Density-matrix bounds for H₂BNH⁻ as the B–H1 bond stretches, (6e, 6o)

The model geometry is planar Cs, with these bond lengths in Å: B–N 1.37; B–H1 1.26; B–H2 1.25; N–H3 1.03. Angles: H1–B–N 126°, H2–B–N 120°, H3–N–B 109°. Dihedral: H1–B–N–H3 0°. From there B–H1 is set to r = 1.1, 1.26, 1.5, 1.8, 2.1, 2.5 and 3.1 Å, the pieces moving rigidly. At each point H is the Coulomb Hamiltonian of 6 electrons in the 6 natural orbitals of a ¹A′ CASSCF/def2-SVP solution, with 5 inner orbitals (5 a′) kept full. This finite model is defined by its integrals in double precision, and its lower bounds say nothing about the continuum.

Orbitals at 1.26 Å (Cs labels; main atomic weights):
1 (a′): σ(B–N, B–H1); H1 1s 32%, N 2p 24%, B 2s 23%
2 (a′): σ(B–N, B–H1); N 2p 36%, B 2p 34%
3 (a″): π(B–N); N 2p 65%, B 2p 34%
4 (a″): π*(B–N); B 2p 61%, N 2p 34%
5 (a′): σ*(B–N, B–H1); B 2s 43%, H1 1s 19%, B 2p 14%
6 (a′): σ*(B–N, B–H1); B 2p 48%, H1 1s 21%, non-valence 14%

E(r) is H's lowest singlet eigenvalue, in millihartree (mEh) from −80.788 hartree. The correlation energy will mean its depth below the restricted Hartree–Fock solution of H that is reached from Φ, the closed-shell determinant of these orbitals with most weight in that state. How do the lower bounds hold up along this path, and do MP2 or coupled cluster fall below them?

Energy bounds are rounded outwards (lower ones down, upper ones up), and MP2, CCSD and CCSD(T) energies towards E. The bounds' gaps, and the percentages that follow, come from the printed numbers.

⟨H⟩ is linear in the one- and two-electron density matrices (the moments), so its minimum under conditions that every state obeys is a lower bound, here certified in interval arithmetic. The minimizing moments are called the optimum. With annihilators a, occupations n = a†a and their total N, ⟨B†B⟩ ≥ 0 for any linear combination B of monomials aa (D), a†a† (Q) or a†a (G). For aaa (T1) or a†aa (T2), the three-electron terms cancel in ⟨B†B + BB†⟩ ≥ 0. The moments are spin-invariant, and obey the sum rules ⟨X(N − 6)⟩ = ⟨XS_z⟩ = 0 for X = 1 or a†a.

Full CI gives the trial state Ψ (¹A′), which is numerically exact, so the gaps below are the lower bounds' own slack.
r | natural occupations | weight of Φ | correlation energy | E ≤
1.1 Å | 1.99 1.98 1.94 0.06 0.02 0.01 | 0.96 | 65.0 | −54.453
1.26 Å | 1.98 1.98 1.94 0.06 0.02 0.01 | 0.95 | 67.7 | −67.300
1.5 Å | 1.98 1.97 1.94 0.06 0.03 0.02 | 0.95 | 71.8 | −57.789
1.8 Å | 1.98 1.95 1.94 0.06 0.05 0.02 | 0.94 | 77.0 | −32.918
2.1 Å | 1.98 1.94 1.93 0.08 0.06 0.02 | 0.93 | 81.8 | −8.976
2.5 Å | 1.97 1.94 1.90 0.11 0.06 0.02 | 0.91 | 87.5 | 16.291
3.1 Å | 1.97 1.94 1.86 0.15 0.06 0.02 | 0.89 | 94.1 | 42.650

Lower bounds, with each gap as a share of the correlation energy:
r | DQ | DQG | DQG+T1 | DQG+T1+T2
1.1 Å | −186.1 (203%) | −57.80 (5.1%) | −55.262 (1.2%) | −54.561 (0.17%)
1.26 Å | −203.6 (201%) | −70.66 (5.0%) | −68.115 (1.2%) | −67.415 (0.17%)
1.5 Å | −200.0 (198%) | −61.10 (4.6%) | −58.644 (1.2%) | −57.915 (0.18%)
1.8 Å | −179.7 (191%) | −36.11 (4.1%) | −33.859 (1.2%) | −33.063 (0.19%)
2.1 Å | −159.0 (183%) | −12.12 (3.8%) | −10.030 (1.3%) | −9.150 (0.21%)
2.5 Å | −140.1 (179%) | 13.04 (3.7%) | 15.040 (1.4%) | 16.066 (0.26%)
3.1 Å | −130.5 (184%) | 38.93 (4.0%) | 41.051 (1.7%) | 42.328 (0.34%)
mean seconds | 0.05 | 0.1 | 0.2 | 0.8

Next is the DQG optimum, uncertified. An eigenvalue is the least value of a condition's mean square over B with coefficients of norm 1 (– if above −10⁻⁵).
r | DQG gap | largest difference from Ψ's occupations | T1 eigenvalue | T2 eigenvalue | gap closed by T1
1.1 Å | 3.347 | 0.0050 | −0.0030 | −0.0038 | 76%
1.26 Å | 3.36 | 0.0053 | −0.0035 | −0.0043 | 76%
1.5 Å | 3.311 | 0.0057 | −0.0042 | −0.0054 | 74%
1.8 Å | 3.192 | 0.0060 | −0.0048 | −0.0060 | 71%
2.1 Å | 3.144 | 0.0060 | −0.0051 | −0.0064 | 66%
2.5 Å | 3.251 | 0.0063 | −0.0055 | −0.0071 | 62%
3.1 Å | 3.72 | 0.0075 | −0.0057 | −0.0074 | 57%

At 1.26 Å, Ψ has the leading weights |222000⟩ 0.954, |220200⟩ 0.021, |112011⟩ 0.0051 (digits are occupations of that point's natural orbitals, in order). The DQG optimum violates T2, for example on orbitals 1, 2 [σ(B–N, B–H1)], 3 [π(B–N)] and 5, 6 [σ*(B–N, B–H1)]. Take B₁ = a†₃↓a₅↑a₂↑ and B₂ = a†₃↓a₆↑a₁↑ (braces are anticommutators).
rounded mean of | Ψ | DQG
{B₁†, B₁} = n₂↑(1−n₃↓)n₅↑ + (1−n₂↑)n₃↓(1−n₅↑) = n₃↓ − n₂↑n₃↓ + n₂↑n₅↑ − n₃↓n₅↑ | 0.0051 | 0.0056
{B₂†, B₂} = n₁↑(1−n₃↓)n₆↑ + (1−n₁↑)n₃↓(1−n₆↑) | 0.0053 | 0.0040
{B₁†, B₂} = [(1−n₃↓) + n₃↓]a†₂↑a†₅↑a₆↑a₁↑ = a†₂↑a†₅↑a₆↑a₁↑ | 0.0049 | 0.0052
In the last column the cross term's size exceeds the Cauchy–Schwarz limit √(0.0056×0.0040) = 0.0047. For B = B₁ − B₂, ⟨B†B + BB†⟩ = 0.0056 + 0.0040 − 2×0.0052 = −0.0008, against 0.0006 in Ψ. Alone, this 2×2 block gives E ≥ −70.60, closing 1.8% of the gap.

That optimum also violates T1, for example on orbitals 1 [σ(B–N, B–H1)], 3 [π(B–N)] and 4 [π*(B–N)]. Take B₁ = a₄↑a₁↓a₁↑ and B₂ = a₄↑a₃↓a₃↑.
rounded mean of | Ψ | DQG
{B₁†, B₁} = n₁↑n₁↓n₄↑ + (1−n₁↑)(1−n₁↓)(1−n₄↑) = 1 − n₁↑ − n₁↓ − n₄↑ + n₁↑n₁↓ + n₁↑n₄↑ + n₁↓n₄↑ | 0.0284 | 0.0283
{B₂†, B₂} = n₃↑n₃↓n₄↑ + (1−n₃↑)(1−n₃↓)(1−n₄↑) | 0.0004 | −0.0002
{B₁†, B₂} = [n₄↑ + (1−n₄↑)]a†₁↑a†₁↓a₃↓a₃↑ = a†₁↑a†₁↓a₃↓a₃↑ | 0.0024 | 0.0043
The last column's −0.0002 for B₂ is already impossible, and the cross term makes it worse. For B = B₁ − 4B₂, ⟨B†B + BB†⟩ = 0.0283 − 16×0.0002 − 8×0.0043 = −0.0093, against 0.0156 in Ψ. Alone, this 2×2 block gives E ≥ −70.63, closing 0.9% of the gap.

At 3.1 Å, where the DQG gap is largest in mEh, Ψ has the leading weights |222000⟩ 0.890, |220200⟩ 0.063, |202020⟩ 0.018. The DQG optimum violates T2, for example on orbitals 2 [π(B–N)], 4 [σ*(B–H1)] and 5 [π*(B–N)]. For B = a†₄↓a₅↑a₂↑, {B†, B} = n₂↑(1−n₄↓)n₅↑ + (1−n₂↑)n₄↓(1−n₅↑) = n₄↓ − n₂↑n₄↓ + n₂↑n₅↑ − n₄↓n₅↑ has the mean 0.001 in Ψ, but −0.002 in that optimum. Alone, this inequality gives E ≥ 38.99, closing 1.6% of the gap.

That optimum also violates T1, for example on orbitals 2 [π(B–N)], 3 [σ(B–H1)], 4 [σ*(B–H1)] and 5 [π*(B–N)]. Take B₁ = a₄↑a₂↓a₂↑ and B₂ = a₅↑a₃↓a₂↑.
rounded mean of | Ψ | DQG
{B₁†, B₁} = n₂↑n₂↓n₄↑ + (1−n₂↑)(1−n₂↓)(1−n₄↑) = 1 − n₂↑ − n₂↓ − n₄↑ + n₂↑n₂↓ + n₂↑n₄↑ + n₂↓n₄↑ | 0.0854 | 0.0885
{B₂†, B₂} = n₂↑n₃↓n₅↑ + (1−n₂↑)(1−n₃↓)(1−n₅↑) | 0.0016 | −0.0001
{B₁†, B₂} = [n₂↑ + (1−n₂↑)]a†₂↓a†₄↑a₅↑a₃↓ = a†₂↓a†₄↑a₅↑a₃↓ | 0.0050 | 0.0121
The last column's −0.0001 for B₂ is already impossible, and the cross term makes it worse. For B = B₁ − 5B₂, ⟨B†B + BB†⟩ = 0.0885 − 25×0.0001 − 10×0.0121 = −0.0350, against 0.0754 in Ψ. Alone, this 2×2 block gives E ≥ 38.97, closing 1.1% of the gap.

MP2, CCSD (iterated from the CISD amplitudes) and CCSD(T) are floating-point values for the same H, on the restricted Hartree–Fock solution that Φ relaxes to.
r | HOMO–LUMO gap (hartree) | MP2 | CCSD | CCSD(T)
1.1 Å | 0.70 | −39.6 | −54.21 | −54.290
1.26 Å | 0.71 | −51.3 | −67.04 | −67.136
1.5 Å | 0.71 | −39.8 | −57.49 | −57.618
1.8 Å | 0.70 | −12.5 | −32.54 | −32.730
2.1 Å | 0.60 | 13.6 | −8.49 | −8.77
2.5 Å | 0.49 | 40.6 | 16.99 | 16.56
3.1 Å | 0.40 | 67.6 | 43.79 | 43.03
All the values shown lie above the upper bounds, and so above E.

One point's lower bound and another's upper bound enclose E(3.1 Å) − E(1.26 Å), which the trial energies put at 109.95.
conditions | at least | at most | width over that
DQG | 38.93 − (−67.300) = 106.23 | 42.650 − (−70.66) = 113.31 | 6.4%
DQG+T1 | 41.051 − (−67.300) = 108.351 | 42.650 − (−68.115) = 110.765 | 2.2%
DQG+T1+T2 | 42.328 − (−67.300) = 109.628 | 42.650 − (−67.415) = 110.065 | 0.40%
DQG proves that 1.26 Å is the lowest of these points in this orbital space, whereas DQ cannot rule out 1.1 Å, 1.5 Å, 1.8 Å, 2.1 Å, 2.5 Å or 3.1 Å.